Testing 15 moments of four fermion modes

The c are fermion operators, and n = c†c. Does any state have these means?
  (a) ⟨n₁⟩ = 0.8, ⟨n₂⟩ = 0.16, ⟨n₃⟩ = 0.2, ⟨n₄⟩ = 0.84, ⟨n₁n₂⟩ = 0, ⟨n₁n₃⟩ = 0.06, ⟨n₁n₄⟩ = 0.64, ⟨n₂n₄⟩ = 0.06, ⟨n₃n₄⟩ = 0.04, ⟨c†₁c₂⟩ = 0.02, ⟨c†₃c₄⟩ = −0.32, ⟨n₁c†₃c₄⟩ = −0.12, ⟨n₃c†₁c₄⟩ = −0.28, ⟨n₃c†₂c₄⟩ = 0, ⟨n₄c†₁c₂⟩ = 0.22
  (b) ⟨n₁⟩ = 0.9, ⟨n₂⟩ = 0.1, ⟨n₃⟩ = 0.65, ⟨n₄⟩ = 0.05, ⟨n₁n₂⟩ = 0.05, ⟨n₁n₃⟩ = 0.4, ⟨n₁n₄⟩ = 0.05, ⟨n₂n₄⟩ = 0.05, ⟨n₃n₄⟩ = 0.05, ⟨c†₁c₂⟩ = −0.05, ⟨c†₃c₄⟩ = −0.5, ⟨n₁c†₃c₄⟩ = −0.2, ⟨n₃c†₁c₄⟩ = −0.4, ⟨n₃c†₂c₄⟩ = 0.1, ⟨n₄c†₁c₂⟩ = −0.15
  (c) ⟨n₁⟩ = 0.3, ⟨n₂⟩ = 0.3, ⟨n₃⟩ = 0.7, ⟨n₄⟩ = 0.7, ⟨n₁n₂⟩ = 0.05, ⟨n₁n₃⟩ = 0.2, ⟨n₁n₄⟩ = 0.05, ⟨n₂n₄⟩ = 0.2, ⟨n₃n₄⟩ = 0.45, ⟨c†₁c₂⟩ = 0, ⟨c†₃c₄⟩ = 0, ⟨n₁c†₃c₄⟩ = −0.1, ⟨n₃c†₁c₄⟩ = 0.3, ⟨n₃c†₂c₄⟩ = 0.15, ⟨n₄c†₁c₂⟩ = −0.1
  (d) ⟨n₁⟩ = 0.4, ⟨n₂⟩ = 0.4, ⟨n₃⟩ = 0.65, ⟨n₄⟩ = 0.65, ⟨n₁n₂⟩ = 0.05, ⟨n₁n₃⟩ = 0.35, ⟨n₁n₄⟩ = 0.3, ⟨n₂n₄⟩ = 0.3, ⟨n₃n₄⟩ = 0.05, ⟨c†₁c₂⟩ = −0.15, ⟨c†₃c₄⟩ = 0, ⟨n₁c†₃c₄⟩ = −0.3, ⟨n₃c†₁c₄⟩ = −0.15, ⟨n₃c†₂c₄⟩ = −0.25, ⟨n₄c†₁c₂⟩ = 0.1

(a) For A = x₁·n₁c₄ + x₂·c†₂c₄c₁ + x₃·n₃c₁ + x₄·c†₄c₃c₁ with real x, every state has ⟨A†A + AA†⟩ = xᵀMx ≥ 0 (the T2 condition). Here Mᵢⱼ is the real part of ⟨Oᵢ†Oⱼ + OⱼOᵢ†⟩, for the operators O in A. The given means are real, so the adjoint of each operator has the same mean:
  M₁₁ = ⟨n₁⟩; M₁₂ = −⟨c†₁c₂⟩ + ⟨n₄c†₁c₂⟩; M₁₃ = −⟨n₃c†₁c₄⟩; M₁₄ = 0
  M₂₂ = ⟨n₂⟩ − ⟨n₁n₂⟩ + ⟨n₁n₄⟩ − ⟨n₂n₄⟩; M₂₃ = ⟨n₃c†₂c₄⟩; M₂₄ = 0
  M₃₃ = ⟨n₃⟩; M₃₄ = ⟨c†₃c₄⟩ − ⟨n₁c†₃c₄⟩
  M₄₄ = ⟨n₄⟩ + ⟨n₁n₃⟩ − ⟨n₁n₄⟩ − ⟨n₃n₄⟩
With the given numbers, M = [[0.8, 0.2, 0.28, 0], [0.2, 0.74, 0, 0], [0.28, 0, 0.2, −0.2], [0, 0, −0.2, 0.22]]. No principal 2 × 2 minor is negative. Completing squares,
  50xᵀMx = (1/11)(−10x₃ + 11x₄)² + (2/55)(77x₁ + 5x₃)² + (1/37)(10x₁ + 37x₂)² − (32986/185)x₁².

The squared forms are independent, so a negative coefficient makes xᵀMx negative for some x, and no state has these means. For example, A = n₁c₄ − 2n₃c₁ − c†₄c₃c₁ demands ⟨n₁⟩ + 4⟨n₃⟩ + ⟨n₄⟩ + 4⟨c†₃c₄⟩ + ⟨n₁n₃⟩ − ⟨n₁n₄⟩ − ⟨n₃n₄⟩ − 4⟨n₁c†₃c₄⟩ + 4⟨n₃c†₁c₄⟩ ≥ 0, but 0.8 + 4·0.2 + 0.84 + 4·(−0.32) + 0.06 − 0.64 − 0.04 − 4·(−0.12) + 4·(−0.28) = −0.1.

(b) With the given numbers, M = [[0.9, −0.1, 0.4, 0], [−0.1, 0.05, 0.1, 0], [0.4, 0.1, 0.65, −0.3], [0, 0, −0.3, 0.35]]. Completing squares,
  20xᵀMx = (1/7)(−6x₃ + 7x₄)² + (−2x₁ + x₂ + 2x₃)² + (2/7)(7x₁ + 6x₃)² − (45/7)x₃².

No state has these means: A = n₁c₄ − n₃c₁ + 2c†₂c₄c₁ − c†₄c₃c₁ demands ⟨n₁⟩ + 4⟨n₂⟩ + ⟨n₃⟩ + ⟨n₄⟩ − 4⟨c†₁c₂⟩ + 2⟨c†₃c₄⟩ − 4⟨n₁n₂⟩ + ⟨n₁n₃⟩ + 3⟨n₁n₄⟩ − 4⟨n₂n₄⟩ − ⟨n₃n₄⟩ − 2⟨n₁c†₃c₄⟩ + 2⟨n₃c†₁c₄⟩ − 4⟨n₃c†₂c₄⟩ + 4⟨n₄c†₁c₂⟩ ≥ 0, but 0.9 + 4·0.1 + 0.65 + 0.05 − 4·(−0.05) + 2·(−0.5) − 4·0.05 + 0.4 + 3·0.05 − 4·0.05 − 0.05 − 2·(−0.2) + 2·(−0.4) − 4·0.1 + 4·(−0.15) = −0.1.

(c) With the given numbers, M = [[0.3, −0.1, −0.3, 0], [−0.1, 0.1, 0.15, 0], [−0.3, 0.15, 0.7, 0.1], [0, 0, 0.1, 0.4]]. Completing squares,
  20xᵀMx = (1/2)(x₃ + 4x₄)² + (1/2)(−2x₁ + 2x₂ + 3x₃)² + (−x₁ + 3x₃)² + 3x₁².

No square has a negative coefficient, which proves nothing by itself. But the means are those of |1100⟩ − 2|1010⟩ + |1001⟩ − |0110⟩ − 2|0101⟩ + 3|0011⟩ (created in the order of the modes), of squared norm 20.

(d) With the given numbers, M = [[0.4, 0.25, 0.15, 0], [0.25, 0.35, −0.25, 0], [0.15, −0.25, 0.65, 0.3], [0, 0, 0.3, 0.65]]. Completing squares,
  20xᵀMx = (1/13)(6x₃ + 13x₄)² + (1/7)(5x₁ + 7x₂ − 5x₃)² + (1/217)(31x₁ + 46x₃)² − (1246/403)x₃².

No state has these means: A = 2n₁c₄ − 2n₃c₁ − 2c†₂c₄c₁ + c†₄c₃c₁ demands 4⟨n₁⟩ + 4⟨n₂⟩ + 4⟨n₃⟩ + ⟨n₄⟩ + 8⟨c†₁c₂⟩ − 4⟨c†₃c₄⟩ − 4⟨n₁n₂⟩ + ⟨n₁n₃⟩ + 3⟨n₁n₄⟩ − 4⟨n₂n₄⟩ − ⟨n₃n₄⟩ + 4⟨n₁c†₃c₄⟩ + 8⟨n₃c†₁c₄⟩ + 8⟨n₃c†₂c₄⟩ − 8⟨n₄c†₁c₂⟩ ≥ 0, but 4·0.4 + 4·0.4 + 4·0.65 + 0.65 + 8·(−0.15) − 4·0.05 + 0.35 + 3·0.3 − 4·0.3 − 0.05 + 4·(−0.3) + 8·(−0.15) + 8·(−0.25) − 8·0.1 = −0.15.